Quantum free energy of scalar vibrations on a three-dimensional net with coordination 2, 4 and 5 at T = 1/10

The infinite net has sites A, B, C and D in each cell (r₁,r₂,r₃). The bonds are A–A(1,0,0), A–B, A–C, A–D(0,0,−1), B–B(1,0,0), B–C(0,1,0), C–C(1,0,0), C–D and their translates, where a bare letter means cell 0. Each site has one displacement u, with mass 1. Bonds have energy ½κ(u − u′)², with κ = 1 on every bond. With ħ and Boltzmann's constant 1, bound W, the excess of the quantum over the classical free energy per mode.

Bounds are rounded outwards (lower ones down, upper ones up), and the gaps between them come from the printed numbers.

W is the mean of g = T ln(sinh y/y), y = 5√x, over the eigenvalues x = ω² of D, the matrix of force constants. As a sum of T ln(1 + x/ν²) over Matsubara frequencies ν, g(x) has derivatives of alternating sign. The absolute entries of D map the site weights (3, 2, 3, 1) to (27, 18, 27, 8), at most 9 times as much, so x ≤ 9.

Summing the squares in a row of Dᵏ gives the diagonal of D²ᵏ.
At A and C, D²: 5² + 5×1² = 30; D⁴: 30² + 3×10² + 9² + 7² + 4×2² + 8×1² = 1354; D⁶: 196² + 3×86² + 71² + 45² + 2×30² + 2×27² + 2×15² + 2×14² + 4×12² + 8×3² + 4×2² + 10×1² = 72444.
At B, D²: 4² + 4×1² = 20; D⁴: 20² + 2×9² + 2×8² + 4×2² + 6×1² = 712; D⁶: 114² + 2×71² + 2×57² + 4×27² + 2×14² + 2×12² + 2×11² + 8×3² + 4×2² + 8×1² = 33510; D⁸: 712² + 2×548² + 2×408² + 4×271² + 2×149² + 2×112² + 2×94² + 4×56² + 4×54² + 4×31² + 2×18² + 6×16² + 4×6² + 8×4² + 12×3² + 10×1² = 1852032.
At D, D²: 2² + 2×1² = 6; D⁴: 2×7² + 6² + 8×1² = 142; D⁶: 2×45² + 26² + 6×12² + 2×11² + 10×2² + 10×1² = 5882; D⁸: 2×298² + 142² + 4×112² + 2×111² + 2×94² + 4×34² + 4×31² + 2×28² + 4×17² + 4×16² + 2×14² + 16×3² + 6×2² + 12×1² = 303050.

For k = 0, 1, …, the moments mₖ = ⟨xᵏ⟩ begin 1, 4, 43/2, 133, 1781/2, 6284, 46070, 347645. The means of (9 − x)xᵏ begin 5, 29/2, 121/2, 613/2, 3461/2, 10486.

A Gauss, Radau or Lobatto rule replaces the spectrum by a few weighted nodes with the same moments up to order K, fixing none, one or both ends of x's range as nodes. The others are the roots of a polynomial that is orthogonal under the weight which vanishes at those ends. The rule integrates a Hermite interpolant of g, whose remainder has one sign, so rules with a node at 0 give lower bounds and the others upper bounds.
K = 1: Lobatto gives (5/9) g(0) + (4/9) g(9), so W ≥ 0.515.
   Gauss gives g(4), so W ≤ 0.701.
K = 2: Radau gives (11/43) g(0) + (32/43) g(43/8), so W ≥ 0.628.
   Radau gives (50/61) g(29/10) + (11/61) g(9) ≈ 0.466 + 0.209, so W ≤ 0.675.
K = 3: Lobatto gives (41/242) g(0) + 0.7199 g(121/29) + (31/280) g(9) ≈ 0 + 0.518 + 0.128, so W ≥ 0.646.
   Gauss, from the roots of 22x² − 188x + 279, gives 0.5578 g((94 − √2698)/22) + 0.4422 g((94 + √2698)/22) ≈ 0.239 + 0.426, so W ≤ 0.665.
K = 4: Radau, from the roots of 279x² − 2810x + 5827, gives 0.1005 g(0) + 0.57500 g(2.9206) + 0.32452 g(7.1511) ≈ 0 + 0.32812 + 0.32726, so W ≥ 0.6553.
   Radau, from the roots of 369x² − 2621x + 3136, gives 0.44175 g(1.5231) + 0.496196 g(5.57990) + 0.062050 g(9) ≈ 0.1616 + 0.4291 + 0.0720, so W ≤ 0.6627.
K = 5: Lobatto, from the roots of 784x² − 6549x + 10753, gives 0.06444 g(0) + 0.47904 g(2.2456) + 0.4095 g(6.108) + 0.04701 g(9) ≈ 0 + 0.2292 + 0.3747 + 0.0545, so W ≥ 0.6584.
   Gauss, from the roots of 1171x³ − 15882x² + 59391x − 51844, gives 0.35236 g(1.2553) + 0.4564 g(4.541) + 0.1912 g(7.766) ≈ 0.1123 + 0.3467 + 0.2028, so W ≤ 0.6618.
K = 6: Radau, from the roots of 51844x³ − 768867x² + 3291334x − 3667863, gives 0.03760 g(0) + 0.3966 g(1.736) + 0.4180 g(5.094) + 0.1478 g(8.001) ≈ 0 + 0.1590 + 0.3414 + 0.1596, so W ≥ 0.6600.
   Radau, from the roots of 49892x³ − 589755x² + 1913051x − 1470192, gives 0.30122 g(1.1165) + 0.397488 g(3.8514) + 0.269580 g(6.8527) + 0.0317165 g(9) ≈ 0.08812 + 0.27171 + 0.26483 + 0.03679, so W ≤ 0.6615.

Gaps are relative to the last row's midpoint, W ≈ 0.661, and some odd K are skipped.
K | W ≥ | W ≤ | gap/W
6 | 0.6600 | 0.6615 | 0.23%
7 | 0.66052 | 0.66126 | 0.11%
8 | 0.66077 | 0.66117 | 0.061%
10 | 0.66094 | 0.66107 | 0.020%
12 | 0.660999 | 0.661040 | 0.0062%
14 | 0.661017 | 0.661032 | 0.0023%
16 | 0.6610226 | 0.6610277 | 0.00077%
These rules and 16 exact moments took 0.2 s. The Wigner–Kirkwood series begins 5/3 − 1075/144 + 11875/162 − 5565625/6048 ≈ −852.7, with growing terms. Over a range of T, K = 8 gives:
T | W ≥ | W ≤
2/5 | 0.341288 | 0.341289
1/5 | 0.511533 | 0.511563
1/10 | 0.66077 | 0.66117
1/20 | 0.7692 | 0.7705
1/40 | 0.8405 | 0.8424

Doubling the mass of every C changes the moments to 1, 27/8, 251/16, 2769/32, 33747/64, …, and K = 16 then gives 0.5911175 ≤ W′ ≤ 0.5911218. The reduced isotopic partition-function ratio r per C has ln r = 4(W − W′)/T, so 2.79603 ≤ ln r ≤ 2.79641, where Bigeleisen and Mayer's first-order formula gives 10.4.